Weighted Anderson clusters for the spin-1 Heisenberg AB₂ chain

Each cell n ∈ ℤ has spins aₙ, bₙ and cₙ of length 1 (ħ = 1), and

H = Σₙ [aₙ·bₙ + aₙ·cₙ + bₙ·aₙ₊₁ + cₙ·aₙ₊₁].

Bound the ground-state energy per cell, e, by sharing each coupling among its copies in a finite cluster, equally and then optimally.

Gaps and percentage ranges come from the printed, rounded bounds, and the ranges are rounded outwards (lower ends down, upper ends up).

If the translates of K add up to H, then e is at least K's lowest level. All bounds are verified and rounded outwards. On the consecutive sites a₁, b₁, c₁, a₂ (written a₁…a₂), equal shares give

K = a₁·b₁ + a₁·c₁ + b₁·a₂ + c₁·a₂.

For total spin 0, with a₁ + b₁ of length 0, 1 or 2, the matrix is [[−4, −4√3/3, 0], [−4√3/3, −3, −√15/3], [0, −√15/3, −1]]. The sectors of K begin at −6 for total spin 0 (3 multiplets), −5 for 1 (6), −3 for 2 (6), 0 for 3 (3) and 4 for 4 (1). So e ≥ −6.

On a₁…b₂, equal shares give

K = (1/2) (a₁·b₁ + a₂·b₂) + a₁·c₁ + b₁·a₂ + c₁·a₂.

The lowest sectors of K begin at −4.700 for total spin 0 (6 multiplets), −5.5641 for 1 (15), −4.569 for 2 (15) and −2.716 for 3 (10). So e ≥ −5.565.

The lowest multiplet has ⟨a₁·b₁⟩ = −1.33 and ⟨a₂·b₂⟩ = −1.01. To first order, moving part of a positive coupling to a copy with a higher mean raises the level. Optimizing and rounding gives

K = 0.25 a₁·b₁ + 0.75 a₂·b₂ + a₁·c₁ + b₁·a₂ + c₁·a₂.

The lowest sectors of K begin at −4.628 for total spin 0, −5.536 for 1, −4.644 for 2 and −2.899 for 3. So e ≥ −5.536. This cluster's −5.534 in the table below uses the shares before rounding.

Matrix-product states of bond dimension χ give e ≤ −4.598 (χ = 2), −4.875 (χ = 4) and −4.893 (χ = 8 to 48). For 9 of the 14 clusters tried, picked by their results, the table has the lower bound with equal shares, that level's total spin, and the bound with optimized shares. A gap is the distance to −4.893 as a fraction of |e| ≈ 4.893.

cluster | spins | states | equal shares | total spin | gap | optimized | gap | time
a₁…a₂ | 4 | 81 | −6 | 0 | 23% | −6 | 23% | 0.01 s
a₁…b₂ | 5 | 243 | −5.565 | 1 | 14% | −5.534 | 13% | 0.02 s
b₁…c₂ | 5 | 243 | −5 | 3 | 2.2% | −5 | 2.2% | 0.01 s
c₁…a₃ | 5 | 243 | −5.565 | 1 | 14% | −5.534 | 13% | 0.02 s
a₁…c₂ | 6 | 729 | −5.191 | 2 | 6.1% | −5 | 2.2% | 0.03 s
b₁…b₃ | 7 | 2187 | −5.106 | 3 | 4.4% | −4.993 | 2.0% | 0.08 s
b₁…c₃ | 8 | 6561 | −4.950 | 4 | 1.2% | −4.945 | 1.1% | 0.2 s
a₁…c₃ | 9 | 19683 | −5.077 | 3 | 3.8% | −4.944 | 1.0% | 0.7 s
b₁…a₄ | 9 | 19683 | −5.077 | 3 | 3.8% | −4.944 | 1.0% | 0.8 s

So −4.944 ≤ e ≤ −4.893. The lower bound comes from the row b₁…a₄, whose shares are listed below. The cluster a₁…b₂, which cuts b₀·a₁, c₀·a₁ on the left and a₂·c₂, b₂·a₃ on the right, leaves an optimized gap of 0.641, which is 6.0 times the 0.107 of b₁…c₂, which cuts a₁·b₁, a₁·c₁ on the left and b₂·a₃, c₂·a₃ on the right. On b₁…b₃ optimizing gains 0.113. With the rest kept equal, reweighting aₙ·bₙ alone recovers 22% of the unrounded gain; bₙ·aₙ₊₁ alone, 10%; cₙ·aₙ₊₁ alone, 0.4% (separate gains need not add up).

On b₁…a₄, the rounded shares below, listed from left to right, prove e ≥ −4.944. At the optimum, some state of the lowest level gives all copies of a term one mean. The means are uncertified.

term | copies' means at equal shares | new shares | common mean at the optimum | trial state
aₙ·bₙ | −1.31, −1.31 | 0.52, 0.48 | −1.239 | −1.223
aₙ·cₙ | −1.31, −1.31 | 0.52, 0.48 | −1.239 | −1.223
bₙ·aₙ₊₁ | −1.16, −1.08, −1.46 | 0.44, 0.54, 0.02 | −1.233 | −1.223
cₙ·aₙ₊₁ | −1.16, −1.08, −1.46 | 0.44, 0.54, 0.02 | −1.233 | −1.223

The classical energy is −4, so fluctuations deepen it by 22.3 to 23.6%. Linear spin-wave theory gives −4.8729, above [−4.944, −4.893].

With coupling J on cₙ·aₙ₊₁, the cluster a₁…b₂ has these rounded best shares. The upper bounds use χ ≤ 16.

J | equal-share bound | shares of aₙ·bₙ | e ≥ | e ≤
0.25 | −4.728 | 0.6, 0.4 | −4.721 | −4.087
0.5 | −4.969 | 0.48, 0.52 | −4.969 | −4.328
1.5 | −6.254 | 0.25, 0.75 | −6.177 | −5.541
2 | −7.004 | 0, 1 | −6.864 | −6.249